Stability against breakup of t d p̄ K⁻ K⁻

Five point charges move in continuous three-dimensional space, with H = Σ pᵢ²/2mᵢ + Σᵢ<ⱼ qᵢqⱼ/rᵢⱼ and ħ = 1. Particles 1 to 5 are t, d, p̄, K⁻, K⁻, with charges +1, +1, −1, −1, −1 and masses 26.58, 17.75, 8.88, 4.672, 4.672 in muon masses, so that energies are in muonic hartree. Only Coulomb forces act, and nothing decays. E is the bottom of the spectrum, at zero total momentum, with identical particles symmetric in space. Labels such as 13 name groups of particles. Is there a bound state, and by how much?

All bounds are rounded outwards (lower ones down, upper ones up). Percentages come from the printed numbers and, except the first trial function's, are rounded down.

By the HVZ theorem the continuum starts at the lowest breakup into two fragments. A trial energy proves binding only against lower bounds on those. A fragment with no attraction counts as 0, and a pair with attraction −g/r and ν = 1/mᵢ + 1/mⱼ has −g²/(2ν). Triples are bounded below by a verified local energy (Barta) or by their pairs, and quadruples by a splitting into triples or by H₂'s clamped-nuclei curve. Upper bounds come from Gaussians or from their own breakups. Rounded outwards:
13 (t p̄): g = 1, ν = 1/26.58 + 1/8.88, energy [−3.3282, −3.3281]
14 (t K⁻), 15: g = 1, ν = 1/26.58 + 1/4.672, energy [−1.9868, −1.9867]
23 (d p̄): g = 1, ν = 1/17.75 + 1/8.88, energy [−2.9595, −2.9594]
24 (d K⁻), 25: g = 1, ν = 1/17.75 + 1/4.672, energy [−1.8493, −1.8492]
123 (t d p̄): [−3.4070, −3.3846], at least 1.6% below its pair 13
124 (t d K⁻), 125: [−2.0868, −2.0782], at least 4.6% below its pair 14
134 (t p̄ K⁻), 135: [−3.3337, −3.3281], not shown to be below its pair 13
145 (t K⁻ K⁻): [−2.0946, −2.0824], at least 4.8% below its pair 14
234 (d p̄ K⁻), 235: [−2.9650, −2.9594], not shown to be below its pair 23
245 (d K⁻ K⁻): [−1.9461, −1.9352], at least 4.6% below its pair 24
1234 (t d p̄ K⁻), 1235: [−6.0701, −5.3103]
1245 (t d K⁻ K⁻): [−4.3763, −4.0469]
1345 (t p̄ K⁻ K⁻): [−3.6669, −3.3281]
2345 (d p̄ K⁻ K⁻): [−3.3423, −2.9594]

The breakups, up to symmetry, are:
fragments | their charges | energy
1234 + 5 | 0, −1 | [−6.0701, −5.3103]
245 + 13 | −1, 0 | [−5.2743, −5.2633]
134 + 25 | −1, 0 | [−5.1830, −5.1773]
145 + 23 | −1, 0 | [−5.0541, −5.0418]
234 + 15 | −1, 0 | [−4.9518, −4.9461]
1245 + 3 | 0, −1 | [−4.3763, −4.0469]
123 + 45 | +1, −2 | [−3.4070, −3.3846]
1345 + 2 | −2, +1 | [−3.6669, −3.3281]
2345 + 1 | −2, +1 | [−3.3423, −2.9594]
124 + 35 | +1, −2 | [−2.0868, −2.0782]
345 + 12 | −3, +2 | 0
The lowest is 1234 + 5.

A first trial function is exp(−Σ aᵢⱼrᵢⱼ²), with a₁₃ = 13, a₁₄ = a₁₅ = 0.030, a₂₃ = 0.067, a₂₄ = a₂₅ = 1.6 and the rest zero. Its kinetic energy is (3/2)Σaν ≈ (3/2)(13 × 0.1502 + 2 × 0.030 × 0.2517 + 0.067 × 0.1690 + 2 × 1.6 × 0.2704) ≈ 4.27. Each ⟨1/r⟩ is √(8/(πΩ)), where Ω is the pair's resistance in a network of conductances aᵢⱼ: Ω₁₂ = 7.965, Ω₁₃ = 0.07674, Ω₁₄ = Ω₁₅ = 8.288, Ω₂₃ = 7.960, Ω₂₄ = Ω₂₅ = 0.6162, Ω₃₄ = Ω₃₅ = 8.284, Ω₄₅ = 1.227. The potential energy is 0.5654 − 5.760 − 2 × 0.5543 − 0.5656 − 2 × 2.033 + 2 × 0.5544 + 1.441 ≈ −8.39. The total, about −4.12, is 32% short of −6.0701.

Sums of such Gaussians, symmetrized and with every aᵢⱼ locally optimized as a random search adds terms, under a growing cap on their widths, give in ball arithmetic the upper bounds U. Margins are relative, and rounded down.
Gaussians | U | margin below −6.0701 | below −5.3103 (no proof) | seconds
1 | −4.24 | −30.2% | −20.2% | 0.2
4 | −4.89 | −19.5% | −7.92% | 0.8
12 | −5.28 | −13.1% | −0.571% | 2.2
35 | −5.4267 | −10.6% | 2.19% | 4.9
100 | −5.4667 | −9.95% | 2.94% | 12
300 | −5.4761 | −9.79% | 3.12% | 49

The best U is 0.17 below the fragments' own upper bound, but two upper bounds prove nothing. Binding stays unproved until 1234 + 5 can be shown to lie above −5.4761. A separate splitting of H into triples gives E ≥ −8.667, so the binding energy is at most 3.36.

In the last trial state (⟨1/r⟩ is rounded so as to raise the energy, and ⟨r⟩ is uncertified):
pairs | qᵢqⱼ | ⟨1/r⟩ | ⟨r⟩ | ⟨r⟩ of the pair alone
12 | +1 | 2.4982 | 0.505 | –
13 | −1 | 5.2172 | 0.314 | 0.225
14, 15 | −1 | 2.2648 | 0.713 | 0.377
23 | −1 | 3.7558 | 0.439 | 0.253
24, 25 | −1 | 2.4376 | 0.677 | 0.406
34, 35 | +1 | 1.8030 | 0.775 | –
45 | +1 | 1.3220 | 1.01 | –